A lower bound from an effective Hamiltonian: one lone pair and one unpaired electron of the radical CC=[N]

The radical C₂H₄N (SMILES CC=[N], with its heavy atoms numbered from the left). We keep 3 electrons in 4 localized ROHF/6-31G orbitals of the doublet, and freeze the other 20. Filled in the mean field: 1 = sp(N). Half filled: 2 = p(N). Empty: 3 = outer sp(N), 4 = outer p(N). Outer orbitals lie beyond the valence shells.
H = Σ h_pq E_pq + ½ Σ (pq|rs) (E_pq E_rs − δ_qr E_ps), where E_pq = a†_p↑ a_q↑ + a†_p↓ a_q↓. It is defined by these rounded integrals, in millihartree, with h_pq = h_qp and (pq|rs) = (qp|rs) = (rs|pq). Any others are small, and are set to zero.
h11 = −1964, h22 = −1574, h33 = −614, h44 = −495, h12 = −1, h13 = 315, h24 = 263, h34 = −2
(11|11) = 764, (11|22) = 606, (11|33) = 626, (11|44) = 521, (22|22) = 624, (22|33) = 502, (22|44) = 526, (33|33) = 562, (33|44) = 459, (44|44) = 486
(12|12) = 89, (13|13) = 133, (14|14) = 25, (23|23) = 24, (24|24) = 111, (34|34) = 56
(11|13) = −184, (11|24) = −139, (11|34) = 1, (22|12) = 1, (22|13) = −140, (22|24) = −152, (22|34) = 1, (33|13) = −121, (33|24) = −98, (33|34) = 1, (44|12) = 1, (44|13) = −97, (44|14) = 1, (44|24) = −104, (44|34) = 1
(12|14) = −15, (12|23) = −18, (12|34) = 60, (13|24) = 90, (14|23) = 24, (23|34) = −3

The aim is a lower bound on the lowest doublet level from a small matrix. The search is for the few configurations that have to be treated exactly. The exact low levels and their states were computed first, by diagonalization. No proof relies on them, but they were used to pose the problem, and help to choose where to start, which bounds to try or keep and when to stop. A ket such as |uud0⟩ is the normalized, spin-adapted configuration with those occupations n1, n2, …, where u and d are single electrons that raise and lower the running spin by ½ (Condon–Shortley phases, creators in orbital order). Numbers are shown rounded, so 0.00 need not be exactly zero, and bounds are rounded outwards. Any number whose inputs aren't all shown comes from unrounded values, and a list of the lowest or largest may stop within a tie.

Setting up
E₁ ≤ E₂ ≤ … are the levels of H on the 20 doublet configurations of 3 electrons.
Measure energies from ⟨2u00|H|2u00⟩ = 2h11 + h22 + (11|11) + 2(11|22) − (12|12) = −2·1964 − 1574 + 764 + 2·606 − 89 = −3615. The mean field of |2u00⟩, F_pq = h_pq + Σ_r n_r [(pq|rr) − ½(pr|rq)], has F11 = −638.5, F22 = −139, F33 = 995, F44 = 992.5 and F24 = −76, with the rest at most 1 in size.
The lowest diagonal energies:
  |2u00⟩ at 0
  ⟨u200|H|u200⟩ = F22 − F11 + ½(22|22) − (11|22) + ½(12|12) = −139 + 638.5 + ½·624 − 606 + ½·89 = 250 (sp(N) → p(N))
  ⟨20u0|H|20u0⟩ = F33 − F22 + ½(22|22) − (22|33) + ½(23|23) = 995 + 139 + ½·624 − 502 + ½·24 = 956 (p(N) → outer sp(N))
  ⟨200u|H|200u⟩ = F44 − F22 + ½(22|22) − (22|44) + ½(24|24) = 992.5 + 139 + ½·624 − 526 + ½·111 = 973 (p(N) → outer p(N))
  |uud0⟩ at 1186.5

Round 1
Gershgorin's theorem, with positive weights w, comes from a square (w_g c_f ± w_f c_g)² in the amplitudes of each two coupled configurations. Outside a chosen model space, it puts H above the diagonal matrix G_f = H_ff − R_f/w_f, with R_f = Σ |H_fg| w_g over the others outside. If the model space has m configurations, then by min-max level m + 1 is at least the lowest row G_f.
Take |2u00⟩ as the model space. To reach a target t, start at w = 1 and keep raising each weight to the first whole number above R_f/(H_ff − t).
Take the target t = 120, the best for the fold below of ten that were tried, each raised by bisection as far as limited weights allow. One row falls short, needing 382/130 = 2.9 for |u200⟩. The weights settle at 3 for |u200⟩; 1 elsewhere. For example:
  |u200⟩: 250 − (111 to |u002⟩ + 110 to |0uud⟩ + 160 to 6 others)/3 = 123
Solving numerically puts the best energy e for the fold below near −17. For comparison, first take e = 0.
Let i and j run over a model space, and on the span of the other configurations let H be at least a diagonal matrix with entries b_f > e. Completing the square in their amplitudes folds them into the effective Hamiltonian M_ij = H_ij − Σ_f H_if H_fj/(b_f − e) (Löwdin's partitioning). As H − e has no more negative eigenvalues than M − e, and M falls as e rises, level k is at least the lesser of e and M's k-th eigenvalue.
Fold into |2u00⟩, with b_f = G_f and e = 0. The largest terms:
  |udu0⟩: coupling −19; H_ff = 1207.5, b_f − e = 899
  |u0ud⟩: coupling −29; H_ff = 2055.5, b_f − e = 1883
  |u0du⟩: coupling 110; H_ff = 2240.5, b_f − e = 1814
  |0u20⟩: coupling 133; H_ff = 2355, b_f − e = 1953
Then:
  M11 = 0 − 133²/1953 − 110²/1814 − 29²/1883 − … = −17.24
So E₁ ≥ −17.3. As e falls from 0, M rises at the rate Σ H_1f²/(b_f − e)² = 0.0095 at first, so the two meet below −17.2/1.01 = −17, rounded up.
Fold into |2u00⟩, with b_f = G_f and e = −17. The largest terms:
  |udu0⟩: coupling −19; H_ff = 1207.5, b_f − e = 916
  |u0ud⟩: coupling −29; H_ff = 2055.5, b_f − e = 1900
  |u0du⟩: coupling 110; H_ff = 2240.5, b_f − e = 1831
  |0u20⟩: coupling 133; H_ff = 2355, b_f − e = 1970
Then:
  M11 = 0 − 133²/1970 − 110²/1831 − 29²/1900 − … = −17.083
So E₁ ≥ −17.09.
A configuration with the coupling v to M's eigenvector costs the bound v²/(b_f − e), against a second-order estimate of v²/(H_ff − e). Moving it into the model space should save about the difference, but moving in a low configuration may instead raise every b_f.
Candidates:
  |u200⟩: H_ff = 250, v = 0, cost 0, estimate 0
  |udu0⟩: H_ff = 1207.5, v = −19.1, cost 0.40, estimate 0.30
  |u0du⟩: H_ff = 2240.5, v = 110, cost 6.6, estimate 5.4
  |u002⟩: H_ff = 2164, v = 0, cost 0, estimate 0
  |0u20⟩: H_ff = 2355, v = 133, cost 9.0, estimate 7.5
Moving in each pair, with a new scan of the targets for each, but keeping equal weights where they do nearly as well:
  |u200⟩ and |udu0⟩, with equal weights: E₁ ≥ −16.82
  |u200⟩ and |u0du⟩, with equal weights: E₁ ≥ −15.04
  |u200⟩ and |u002⟩, with equal weights: E₁ ≥ −17.09
  |u200⟩ and |0u20⟩, with equal weights: E₁ ≥ −14.88
  |udu0⟩ and |u0du⟩, with t = 120: E₁ ≥ −14.85
  |udu0⟩ and |u002⟩, with t = 150: E₁ ≥ −16.82
  |udu0⟩ and |0u20⟩, with t = 120: E₁ ≥ −14.80
  |u0du⟩ and |u002⟩, with t = 210: E₁ ≥ −15.04
  |u0du⟩ and |0u20⟩, with t = 120: E₁ ≥ −14.10
  |u002⟩ and |0u20⟩, with t = 150: E₁ ≥ −14.88

Round 2
Take |2u00⟩, |u0du⟩ and |0u20⟩ as the model space.
Take the target t = 120. One row falls short, needing 382/130 = 2.9 for |u200⟩. The weights settle at 3 for |u200⟩; 1 elsewhere. For example:
  |u200⟩: 250 − (111 to |u002⟩ + 110 to |0uud⟩ + 160 to 6 others)/3 = 123
Fold into |2u00⟩, |u0du⟩ and |0u20⟩, with b_f = G_f and e = −14.1. The largest terms:
  |200u⟩: couplings 0, 48, 0; H_ff = 973, b_f − e = 618
  |uud0⟩: couplings 11, −36, −88; H_ff = 1186.5, b_f − e = 868
  |u0ud⟩: couplings −29, −27, 73; H_ff = 2055.5, b_f − e = 1997
  |0u02⟩: couplings 25, −59, 56; H_ff = 2478, b_f − e = 2420
  |002u⟩: couplings 0, 137, 70; H_ff = 3316, b_f − e = 3009
Then:
  M11 = 0 − 29²/1997 − 19²/947 − 25²/2420 − … = −1.38
  M22 = 2240.50 − 137²/3009 − 48²/618 − 59²/2420 − … = 2226.67
  M33 = 2355 − 88²/868 − 73²/1997 − 70²/3009 − … = 2339.72
  M23 = 84.85 − 36·88/868 − 137·70/3009 + 59·56/2420 + … = 80.25
  M13 = 133 + 11·88/868 + 29·73/1997 − 25·56/2420 + … = 134.08
M's lower triangle:
  |2u00⟩: −1.38
  |u0du⟩: 111.09, 2226.67
  |0u20⟩: 134.08, 80.25, 2339.72
Its eigenvalues are −14.09, 2185.62 and 2393.48. So E₁ ≥ −14.1.
The eigenvector for E₁ is (1.00, −0.05, −0.06). Candidates:
  |u200⟩: H_ff = 250, v = 0, cost 0, estimate 0
  |uud0⟩: H_ff = 1186.5, v = 17.5, cost 0.35, estimate 0.26
  |udu0⟩: H_ff = 1207.5, v = −17, cost 0.31, estimate 0.24
  |u002⟩: H_ff = 2164, v = 0, cost 0, estimate 0
  |020u⟩: H_ff = 1537, v = 16, cost 0.19, estimate 0.17
Moving in each pair, with a new scan of the targets for each, but keeping equal weights where they do nearly as well:
  |u200⟩ and |uud0⟩, with equal weights: E₁ ≥ −13.99
  |u200⟩ and |udu0⟩, with equal weights: E₁ ≥ −14.07
  |u200⟩ and |u002⟩, with equal weights: E₁ ≥ −14.10
  |u200⟩ and |020u⟩, with equal weights: E₁ ≥ −14.06
  |uud0⟩ and |udu0⟩, with t = 120: E₁ ≥ −13.97
  |uud0⟩ and |u002⟩, with t = 150: E₁ ≥ −13.99
  |uud0⟩ and |020u⟩, with t = 120: E₁ ≥ −13.98
  |udu0⟩ and |u002⟩, with t = 150: E₁ ≥ −14.07
  |udu0⟩ and |020u⟩, with t = 120: E₁ ≥ −14.03
  |u002⟩ and |020u⟩, with t = 150: E₁ ≥ −14.06

Round 3
Take |2u00⟩, |u0du⟩, |0u20⟩, |uud0⟩ and |udu0⟩ as the model space.
Take the target t = 120. One row falls short, needing 382/130 = 2.9 for |u200⟩. The weights settle at 3 for |u200⟩; 1 elsewhere. For example:
  |u200⟩: 250 − (111 to |u002⟩ + 110 to |0uud⟩ + 160 to 6 others)/3 = 123
Fold into |2u00⟩, |u0du⟩, |0u20⟩, |uud0⟩ and |udu0⟩, with b_f = G_f and e = −13.97. The largest terms:
  |20u0⟩: couplings 0, 0, 0, 0, −1.4; H_ff = 956, b_f − e = 666
  |200u⟩: couplings 0, 48, 0, −110, 21; H_ff = 973, b_f − e = 749
  |u0ud⟩: couplings −29, −27, 73, 17.5, −9.5; H_ff = 2055.5, b_f − e = 2024
  |020u⟩: couplings 15, −25, 3, 29, 68; H_ff = 1537, b_f − e = 1430
  |0u02⟩: couplings 25, −59, 56, 0, 0; H_ff = 2478, b_f − e = 2420
  |002u⟩: couplings 0, 137, 70, −81, −81; H_ff = 3316, b_f − e = 3170
Then:
  M11 = 0 − 29.4²/2024 − 25²/2420 − 15²/1430 = −0.84
  M22 = 2240.50 − 137²/3170 − 48²/749 − 59²/2420 − … = 2229.21
  M33 = 2355 − 73²/2024 − 70²/3170 − 56²/2420 − … = 2349.48
  M44 = 1186.50 − 110²/749 − 81²/3170 − 29²/1430 − … = 1167.46
  M24 = −35.51 + 48·110/749 + 137·81/3170 + 25·29/1430 + … = −24.18
M's lower triangle:
  |2u00⟩: −0.84
  |u0du⟩: 110.80, 2229.21
  |0u20⟩: 133.46, 84.23, 2349.48
  |uud0⟩: 10.97, −24.18, −87.09, 1167.46
  |udu0⟩: −19.94, −5.29, −23.47, 94.15, 1201.58
Its eigenvalues are −13.96, 1087.23, 1275.00, 2186.88 and 2411.74. So E₁ ≥ −13.97.

A trial state for E₁
Let ψ be the normalized lowest state in a trial space of selected configurations, with the mean μ (an upper bound), the residual r = (H − μ)ψ and the variance σ² = |r|². Select |2u00⟩, |u0du⟩, |0u20⟩, |uud0⟩ and |udu0⟩. Then μ = −12.96 and σ² = 2040. Here ψ = 1.00|2u00⟩ − 0.05|0u20⟩ − 0.05|u0du⟩ − 0.02|uud0⟩ + 0.02|udu0⟩.
The largest |r| are 32 on |u0ud⟩, 25 on |0u02⟩ and 17 on |020u⟩. Add all above 10, which takes the trial space from five to nine configurations. Then μ = −13.9 and σ² = 0.808.

Result
So E₁ lies in [−13.97, −13.9], a window of 0.07. Diagonalization gives E₁ = −13.9456 and E₂ = 233 (computed).